Heat-bath dynamics of sequences of 5 letters with forbidden neighbours

Each site of an infinite chain holds one of a, b, c, d, e. There may be no string be, ce, dd, eb or ec. All allowed configurations have equal weight. At rate 1 each site is redrawn given all the others. Bound the generator's gap Δ in equilibrium.

All bounds are rounded outwards (lower ones down, upper ones up). The percentage width comes from the printed bounds, as does the percentage after “at least”, which is rounded down.

Minus the generator is H = Σhᵢ, with projectors hᵢ = 1 − (conditional average over site i). In each context, with a dot for that site, the odds of a:b:c:d:e are
1:1:1:1:1 in a·a
1:1:1:1:0 in a·b a·c b·a b·b b·c c·a c·b c·c
1:1:1:0:1 in a·d d·a d·d
1:0:0:1:1 in a·e e·a e·e
1:1:1:0:0 in b·d c·d d·b d·c
1:0:0:1:0 in b·e c·e e·b e·c
1:0:0:0:1 in d·e e·d
The moves connect all fillings of 2 or more sites, so only constants are invariant.

Path coupling gives Δ ≥ κ if a one-site difference between two copies always heals faster, by κ, than it spreads. The same update rule extends to forbidden configurations, so the copies may pass through those. The difference heals at rate 1, and spreads at the total variation by which it shifts a neighbour's law. When the site beyond is a, b, c, d, e, that is:
difference | either side | worst total
a/b | 1/5, 0, 0, 1/4, 1/3 | 2/3
a/c | 1/5, 0, 0, 1/4, 1/3 | 2/3
a/d | 1/5, 1/4, 1/4, 0, 1/3 | 2/3
a/e | 2/5, 1/2, 1/2, 1/2, 0 | 1
b/c | 0, 0, 0, 0, 0 | 0
b/d | 1/4, 1/4, 1/4, 1/4, 1/2 | 1
b/e | 1/2, 1/2, 1/2, 2/3, 1/3 | 4/3
c/d | 1/4, 1/4, 1/4, 1/4, 1/2 | 1
c/e | 1/2, 1/2, 1/2, 2/3, 1/3 | 4/3
d/e | 1/2, 2/3, 2/3, 1/2, 1/3 | 4/3
So κ = 1 − 4/3 = −1/3, which fails.

H² is H plus anticommutators, and only nearby ones can be negative. They obey {hᵢ,hⱼ} ≥ −c(hᵢ + hⱼ), with c the largest canonical correlation below 1 between the two sites, given the rest. The leading cases, one for each nonzero value:
context | joint weights | c²
a··a | [[1,1,1,1,1], [1,1,1,1,0], [1,1,1,1,0], [1,1,1,0,1], [1,0,0,1,1]] | 14400x³ − 3616x² + 217x − 1 = 0, x = 0.159
a··b | [[1,1,1,1,0], [1,1,1,1,0], [1,1,1,1,0], [1,1,1,0,0], [1,0,0,1,0]] | (48x − 1)(20x − 3) = 0, x = 3/20
a··d | [[1,1,1,0,1], [1,1,1,0,0], [1,1,1,0,0], [1,1,1,0,1], [1,0,0,0,1]] | 180x² − 45x + 1 = 0, x = (15 + √145)/120
a··e | [[1,0,0,1,1], [1,0,0,1,0], [1,0,0,1,0], [1,0,0,0,1], [1,0,0,1,1]] | 180x² − 43x + 1 = 0, x = 0.213
b··b | [[1,1,1,1,0], [1,1,1,1,0], [1,1,1,1,0], [1,1,1,0,0], [0,0,0,0,0]] | 1/16
b··d | [[1,1,1,0,1], [1,1,1,0,0], [1,1,1,0,0], [1,1,1,0,1], [0,0,0,0,0]] | 1/8
b··e | [[1,0,0,1,1], [1,0,0,1,0], [1,0,0,1,0], [1,0,0,0,1], [0,0,0,0,0]] | 144x² − 46x + 1 = 0, x = (23 + √385)/144
d··d | [[1,1,1,0,1], [1,1,1,0,0], [1,1,1,0,0], [0,0,0,0,0], [1,0,0,0,1]] | 144x² − 49x + 1 = 0, x = (49 + 5√73)/288
d··e | [[1,0,0,1,1], [1,0,0,1,0], [1,0,0,1,0], [0,0,0,0,0], [1,0,0,1,1]] | 1/6
e··e | [[1,0,0,1,1], [0,0,0,0,0], [0,0,0,0,0], [1,0,0,0,1], [1,0,0,1,1]] | 1/9
So c ≤ 0.565: H² ≥ (1 − 2c)H has coefficient −0.13 and fails.

The transfer matrix on a, b, c, d, e is [[1,1,1,1,1], [1,1,1,1,0], [1,1,1,1,0], [1,1,1,0,1], [1,0,0,1,1]]. From x(x⁴ − 4x³ − 2x² + 6x + 2) = 0 its top eigenvalue is 4.102, with eigenvector (1, 0.8582, 0.8582, 0.8040, 0.5816). Unrounded, these give P(a) = 0.289, P(b) = 0.213, P(c) = 0.213, P(d) = 0.187, P(e) = 0.098.

Upper bounds. A test function Σₓe^(ikx)uₓ gives Δ ≤ f/S, its Dirichlet form over its variance, per site. Below, [w] is 1 where the string w occurs and 0 elsewhere. For u = [e] at k = 0, f sums probability × rate × |change|² over one direction of each move that contributes: a(e→a)a 0.0171876 × 1/5 × 1; a(e→a)d 0.0138188 × 1/4 × 1; a(e→a)e 0.00999561 × 1/3 × 1; a(e→b)a 0.0171876 × 1/5 × 1; a(e→b)d 0.0138188 × 1/4 × 1; a(e→c)a 0.0171876 × 1/5 × 1; a(e→c)d 0.0138188 × 1/4 × 1; a(e→d)a 0.0171876 × 1/5 × 1; a(e→d)e 0.00999561 × 1/3 × 1; d(e→a)a 0.0138188 × 1/4 × 1; d(e→a)d 0.0111103 × 1/4 × 1; d(e→a)e 0.00803646 × 1/2 × 1; d(e→b)a 0.0138188 × 1/4 × 1; d(e→b)d 0.0111103 × 1/4 × 1; d(e→c)a 0.0138188 × 1/4 × 1; d(e→c)d 0.0111103 × 1/4 × 1; e(e→a)a 0.00999561 × 1/3 × 1; e(e→a)d 0.00803646 × 1/2 × 1; e(e→a)e 0.00581303 × 1/3 × 1; e(e→d)a 0.00999561 × 1/3 × 1; e(e→d)e 0.00581303 × 1/3 × 1. S is the Fourier sum of the covariances at all distances, and both come from unrounded values. The best few distinct bounds from each length of string, with k the best multiple of π/2 or π/3 for each u:
u | mean | covariance at distance 0, 1, … | k | S | f | Δ ≤
[d] | 0.187 | 0.152, −0.0349, 0.00949 | π | 0.2477 | 0.1303 | 0.527
[e] | 0.0978 | 0.0882, 0.0143, 0.00787 | 0 | 0.13832 | 0.068050 | 0.492
[b] − [e] | 0.115 | 0.298, 0.0625, 0.0205 | 0 | 0.4835 | 0.2510 | 0.520
[d] − [e] | 0.0891 | 0.277, −0.0500, 0.0218 | π | 0.431 | 0.222 | 0.516
[de] | 0.0330 | 0.0319, −0.00109, 0.000872 | π | 0.0362 | 0.0418 | 1.16
[ee] | 0.0238 | 0.0233, 0.00524, 0.000849 | 0 | 0.0367 | 0.0369 | 1.01
Optimizing u on 2, 3, 4 sites (15, 62, 254 parameters, 0.3 s) gives Δ ≤ 0.383, 0.367, 0.367 at k = 0.

Lower bounds. Let εₘ be the least nonzero level of m consecutive terms with the worst fixed boundary. Terms more than 1 apart commute, so their products are ≥ 0, and ‖h‖ ≤ 1. Squaring the block and adding its translates, as Knabe did, then gives Δ ≥ (mεₘ − 1)/(m − 1). Gosset and Mozgunov's weights j(m + 1 − j) on the terms give (25/21)(ε₄ − 1/5) at m = 4. A semidefinite program also finds a γ for which H² − γH splits into positive m-term pieces and positive distant products, so Δ ≥ γ.
m | largest matrix | εₘ ≥ | that boundary | Knabe | Gosset–Mozgunov | unknowns in the program | γ | seconds
2 | 20 | 0.4356 | d…d | none | none | 103 | 0.0761 | 0.2
3 | 82 | 0.4146 | d…e | 0.1219 | 0.159 | 2218 | 0.341 | 5
4 | 336 | 0.4050 | d…d | 0.206 | 0.244 | – | not run | 0.5

So 0.341 ≤ Δ ≤ 0.367, a width of 7.1% of the upper bound. The level ε₄ exceeds Δ by at least 10%.